Density-matrix conditions for a nine-site piece of the triangular lattice in the attractive Hubbard model

The sites, with one orbital each, lie on a triangular grid:

 1   2   3
       4   5   6   7
             8   9

The 13 nearest-neighbour bonds are 1–2–…–7, 8–9, 2–4, 3–5, 5–8, 6–8, 6–9 and 7–9. The Hamiltonian is H = −t Σ hᵢⱼ + Σ εᵢnᵢ + U Σ nᵢ↑nᵢ↓, where hᵢⱼ = Σσ (c†ᵢσ cⱼσ + h.c.) hops along a bond. Here t = 1 and U = −6, so energies are in units of t. The site energy εᵢ is 2 on site 2, and 0 elsewhere.

We bound E₀, the lowest energy of this finite lattice model with nine electrons and any spin, by minimizing ⟨H⟩ under conditions that every two-electron density matrix obeys. The dual solutions are verified in interval arithmetic.

Bounds are rounded outwards (lower ones down, upper ones up, after a tiny safety margin that can shift even round values). Gaps, gains and their percentages come from the printed numbers.

The one-electron levels are −3.141, −2.087, −0.489, −0.128, 0.626, 1, 1.528, 1.716 and 2.975, so nine free electrons leave an open shell, with one in the orbital at 0.626. The best determinant found gives E₀ ≤ −28.600 and a Lanczos vector of spin 1/2 over 15,876 determinants gives E₀ ≤ −29.811, a correlation energy of 1.211.

Averaged over spin rotations and the symmetry (3↔4), the one- and two-electron density matrices have 1218 distinct entries, which fix ⟨H⟩ and are tied by ⟨Σnᵢ⟩ = 9 and ⟨c†c(Σnᵢ − 9)⟩ = 0. Condition D asks for ⟨A†A⟩ ≥ 0 for every combination A of products cc, which gives blocks of 45 singlet and 36 triplet pairs. Alone, it lets all 36 electron pairs take the ground state of two electrons with the one-body terms divided by 8. That energy is at least −6.0360 for a singlet and −0.6535 for a triplet, so E₀ ≥ 36×(−6.0360) = −217.2960. This puts 3.11 electrons in one orbital.

Q does the same for c†c†, and G for c†c less a constant, with 81 charge and 81 spin operators. T1 and T2 ask for ⟨A†A + AA†⟩ ≥ 0 with A made of ccc or of c†cc, in which three-electron terms cancel. Here their terms lie on at most two sites or on one of the 18 connected triples. Symmetry splits the blocks further.

conditions | largest block | seconds | E₀ ≥ | gap/correlation energy
DQ | 37 | 0.6 | −214.001 | 15210%
DG | 65 | 2.1 | −32.004 | 181%
DQG | 65 | 2.2 | −31.753 | 160%
DQG + T1 | 83 | 2.3 | −31.669 | 153%
DQG + T2 terms within a bond | 71 | 2.7 | −31.726 | 158%
DQG + T2 terms on any two sites | 179 | 4.8 | −31.535 | 142%
DQG + T1 + T2 | 257 | 11 | −31.440 | 135%
DQG at Sᶻ = ½, without the spin average | 129 | 22 | −30.450 | 53%

The optima found violate the missing conditions by these lowest eigenvalues, for A with a unit vector of coefficients over distinct products of spin orbitals.

optimum | Q (singlet, triplet) | G (charge, spin) | T1 (spin ½, 3/2) | T2 (spin ½, 3/2)
D | −1.7, −1.7 | −9.5, −11 | −2.5, −2.5 | −11, −11
DQ | imposed | ≈ 0, −3.5 | −0.50, −0.50 | −3.5, −3.5
DG | −0.16, −0.045 | imposed | −0.13, −0.039 | −0.16, −0.078
DQG | imposed | imposed | −0.065, −0.029 | −0.083, −0.056
DQG + T1 | imposed | imposed | imposed | −0.054, −0.037

A most violated T2 operator at the DQG optimum has 0.3%, 61.4% and 38.3% of its weight on one, two and three sites. Of the 0.313 that T1 and T2 gain together, T1 alone brings 27% and T2 within bonds 9%. Taking one block out of DQG lowers its unrounded bound by 182.248 for G's spin block, 0.136 for Q's singlets, 0.039 for G's charge block and 0.031 for D's singlets, and by under 0.001 for D's triplets or Q's triplets. Some of the uncertified optimal moments compare with the symmetry-averaged trial state's as follows.

moment | DQ | DQG | all five | trial state
⟨n₁⟩ | 1.000 | 1.948 | 1.952 | 1.958
⟨n₂⟩ | 1.000 | 0.114 | 0.106 | 0.120
⟨n₃⟩ | 1.000 | 1.042 | 1.035 | 0.843
⟨n₅⟩ | 1.000 | 0.921 | 0.874 | 1.172
⟨n₆⟩ | 1.000 | 0.668 | 0.696 | 0.531
⟨n₁↑n₁↓⟩ | 4.000 | 0.957 | 0.960 | 0.961
⟨n₂↑n₂↓⟩ | 4.000 | 0.018 | 0.013 | 0.012
⟨n₃↑n₃↓⟩ | 4.000 | 0.458 | 0.450 | 0.317
⟨n₅↑n₅↓⟩ | 4.000 | 0.387 | 0.351 | 0.410
⟨n₆↑n₆↓⟩ | 4.000 | 0.258 | 0.265 | 0.136
⟨h₁₂⟩ | 0.000 | 0.534 | 0.522 | 0.518
⟨h₂₃⟩ | 0.000 | 0.412 | 0.410 | 0.437
⟨h₃₄⟩ | 0.000 | 0.861 | 0.878 | 1.070
⟨h₃₅⟩ | 0.000 | 0.578 | 0.585 | 0.594
⟨h₅₆⟩ | 0.000 | 0.631 | 0.629 | 0.768
⟨S₁·S₂⟩ | 0.000 | −0.022 | −0.022 | −0.022
⟨S₂·S₃⟩ | 0.000 | −0.016 | −0.016 | −0.015
⟨S₃·S₄⟩ | 0.000 | −0.046 | −0.048 | −0.056
⟨S₃·S₅⟩ | 0.000 | −0.022 | −0.026 | −0.016
natural occupation 4 | 1.000 | 1.583 | 1.506 | 1.666
natural occupation 5 | 1.000 | 0.695 | 0.699 | 0.892
natural occupation 6 | 1.000 | 0.612 | 0.596 | 0.308

As the electron number N varies, the first three rungs give these lower bounds.

N | best determinant | trial spin | E₀ ≤ | DQ | DG | DQG | last gap/correlation energy
5 | −16.567 | 1/2 | −17.964 | −61.327 | −19.655 | −19.624 | 119%
6 | −21.100 | 0 | −22.474 | −91.138 | −22.923 | −22.817 | 25%
7 | −22.804 | 1/2 | −24.195 | −126.902 | −26.088 | −25.935 | 125%
8 | −27.330 | 0 | −28.607 | −168.082 | −29.125 | −28.974 | 29%
9 | −28.600 | 1/2 | −29.811 | −214.001 | −32.004 | −31.753 | 160%
10 | −33.153 | 0 | −34.028 | −172.973 | −34.674 | −34.396 | 42%
11 | −34.219 | 1/2 | −34.997 | −137.312 | −37.242 | −36.958 | 252%